Order of two Bloch levels at X in a rectangular lattice with plane group pm

A particle in the infinite continuum has H = −∇² + V, with

V = 0.4 C₁ − 0.3 C₂ − 0.3 C₃
C₁ = cos y
C₂ = cos x
C₃ = cos x sin y

The coordinates are the phases bᵢ·r of the cell's reciprocal basis, so ∇² = ∂x² + 0.5∂y², with energies in units of ħ²b₁²/2m. Reciprocal vectors G = (h, j) have integer entries, and |G|² = h² + 0.5j².

At Bloch vector k = (1/2, 0), sector A is even under (x, y) → (−x, y). Sector B is odd under (−x, y). Bound their lowest levels, E_A and E_B, and Δ = E_B − E_A.

Bounds are rounded outwards (lower ones down, upper ones up). Percentages, and bounds on Δ for this V, come from the printed numbers.

Term by term V ≥ −(0.4×1 + 0.3×1 + 0.3×1) = −1, and subdividing the cell proves V ≥ v = −0.801.

Sector A has symmetrized waves of kinetic energy 0.25, 0.75, 0.75, …, of which nine are needed.

function | kinetic energy t | mean square
f₁ = cos(x/2) | 0.25 | 1/2
f₂ = cos(x/2) cos y | 0.75 | 1/4
f₃ = cos(x/2) sin y | 0.75 | 1/4
f₄ = cos(3x/2) | 2.25 | 1/2
f₅ = cos(x/2) cos 2y | 2.25 | 1/4
f₆ = cos(x/2) sin 2y | 2.25 | 1/4
f₇ = cos(3x/2) cos y | 2.75 | 1/4
f₈ = cos(3x/2) sin y | 2.75 | 1/4
f₉ = cos(3x/2) sin 2y | 4.25 | 1/4

C₁f₁ = f₂
C₂f₁ = (1/2) f₁ + (1/2) f₄
C₃f₁ = (1/2) f₃ + (1/2) f₈
Vf₁ = −0.15 f₁ + 0.4 f₂ − 0.15 f₃ − 0.15 f₄ − 0.15 f₈
C₁f₂ = (1/2) f₁ + (1/2) f₅
C₂f₂ = (1/2) f₂ + (1/2) f₇
C₃f₂ = (1/4) f₆ + (1/4) f₉
Vf₂ = 0.2 f₁ − 0.15 f₂ + 0.2 f₅ − 0.075 f₆ − 0.15 f₇ − 0.075 f₉

So f₁ has energy θ = 0.25 − 0.15 = 0.1, and squared couplings (after normalization) w₂ = 0.4²/2 = 0.08, w₃ = 0.15²/2 = 0.01125, w₄ = 0.15² = 0.0225 and w₈ = 0.15²/2 = 0.01125. Orthogonal to f₁ and f₂, H ≥ t + v ≥ 0.75 − 0.801 = −0.051. So E = −0.149 is a lower bound if the Schur complement of H − E on f₁ and f₂ is nonnegative. Each other function lowers that by at most the product of its couplings over t + v − E, which leaves 1/2 × [[a, b], [b, c]], with
a = 0.249 − 0.01125/0.098 − 0.0225/1.598 − 0.01125/2.098 ≥ 0.1147
c = 0.3745 − 0.0228125/1.598 − 0.01125/2.098 − 0.0028125/3.598 ≥ 0.354
b = 0.2
As a > 0 and ac ≥ b², E_A ≥ −0.149. From above, f₁ + u f₂ has energy (0.1 + 0.4 u + 0.3 u²)/(1 + 0.5 u²), and u = −0.64 gives E_A ≤ −0.027.

Sector B starts at t = 0.25, 0.75, 0.75, …, of which nine are needed.

function | t | mean square
g₁ = sin(x/2) | 0.25 | 1/2
g₂ = sin(x/2) sin y | 0.75 | 1/4
g₃ = sin(x/2) cos y | 0.75 | 1/4
g₄ = sin(3x/2) | 2.25 | 1/2
g₅ = sin(x/2) sin 2y | 2.25 | 1/4
g₆ = sin(x/2) cos 2y | 2.25 | 1/4
g₇ = sin(3x/2) sin y | 2.75 | 1/4
g₈ = sin(3x/2) cos y | 2.75 | 1/4
g₉ = sin(3x/2) sin 2y | 4.25 | 1/4

C₁g₁ = g₃
C₂g₁ = −(1/2) g₁ + (1/2) g₄
C₃g₁ = −(1/2) g₂ + (1/2) g₇
Vg₁ = 0.15 g₁ + 0.15 g₂ + 0.4 g₃ − 0.15 g₄ − 0.15 g₇
C₁g₃ = (1/2) g₁ + (1/2) g₆
C₂g₃ = −(1/2) g₃ + (1/2) g₈
C₃g₃ = −(1/4) g₅ + (1/4) g₉
Vg₃ = 0.2 g₁ + 0.15 g₃ + 0.075 g₅ + 0.2 g₆ − 0.15 g₈ − 0.075 g₉

Here θ = 0.25 + 0.15 = 0.4, and w₂ = 0.15²/2 = 0.01125, w₃ = 0.4²/2 = 0.08, w₄ = 0.15² = 0.0225 and w₇ = 0.15²/2 = 0.01125. Keeping g₁ and g₃, with E = −0.081 below 0.75 − 0.801:
a = 0.481 − 0.01125/0.03 − 0.0225/1.53 − 0.01125/2.03 ≥ 0.0857
c = 0.4905 − 0.0228125/1.53 − 0.01125/2.03 − 0.0028125/3.53 ≥ 0.4692
b = 0.2
As a > 0 and ac ≥ b², E_B ≥ −0.081. From above, g₁ + u g₃ has energy (0.4 + 0.4 u + 0.45 u²)/(1 + 0.5 u²), and u = −0.64 gives E_B ≤ 0.273.

So far −0.054 ≤ Δ ≤ 0.422, which leaves the order open. Now let P project on a sector's n functions of least kinetic energy, listed above or not. Ritz's upper bound ignores the rest. Schur's lower bound keeps the couplings to them, but lowers V to −0.801 among them. Aronszajn's lowers W = V + 0.801 ≥ 0 to WP(PWP)⁻¹PW, and also bounds the second level, which Temple's inequality needs.

sector | n | Ritz (upper) | Schur | Aronszajn | Temple | (upper − best lower)/splitting | time
A | 1 | 0.10 | −0.30 | −0.22 | no bound | 105% | 3 ms
A | 3 | −0.042 | −0.073 | −0.070 | −0.130 | 9.2% | 3 ms
A | 8 | −0.06331 | −0.06395 | −0.06392 | −0.06721 | 0.20% | 3 ms
A | 21 | −0.06383805 | −0.06383821 | −0.06383821 | −0.06384077 | 5.2×10⁻⁵% | 4 ms
B | 1 | 0.40 | −0.21 | −0.13 | no bound | 173% | 3 ms
B | 3 | 0.258 | 0.233 | 0.234 | 0.198 | 7.8% | 3 ms
B | 8 | 0.24239 | 0.24182 | 0.24184 | 0.23923 | 0.18% | 3 ms
B | 21 | 0.24193363 | 0.24193350 | 0.24193350 | 0.24193143 | 4.3×10⁻⁵% | 4 ms

Hence 0.30577155 ≤ Δ ≤ 0.30577184, and A is lower. Among all the levels at this k (uncertified), E_A is band 1 and E_B is band 2.

First-order perturbation theory gives Δ = 0.3. Second order gives 0.1 − 0.09125/0.5 − 0.0225/2 − 0.01125/2.5 ≈ −0.098 for A, which is provably too low, by about 11% of |Δ|. For B it gives 0.4 − 0.09125/0.5 − 0.0225/2 − 0.01125/2.5 ≈ 0.202, which is provably too low, by about 13% of |Δ|.

By Hellmann–Feynman, ⟨C⟩ is a level's slope in that term's amplitude. The means in the converged states are uncertified, and the last column is proved.

term | mean in f₁ | in state A | in g₁ | in state B | Δ without the term
C₁ | 0 | −0.53 | 0 | −0.54 | [0.308, 0.309]
C₂ | 1/2 | 0.58 | −1/2 | −0.43 | [−0.000001, 0.000001]
C₃ | 0 | 0.15 | 0 | 0.10 | [0.298, 0.299]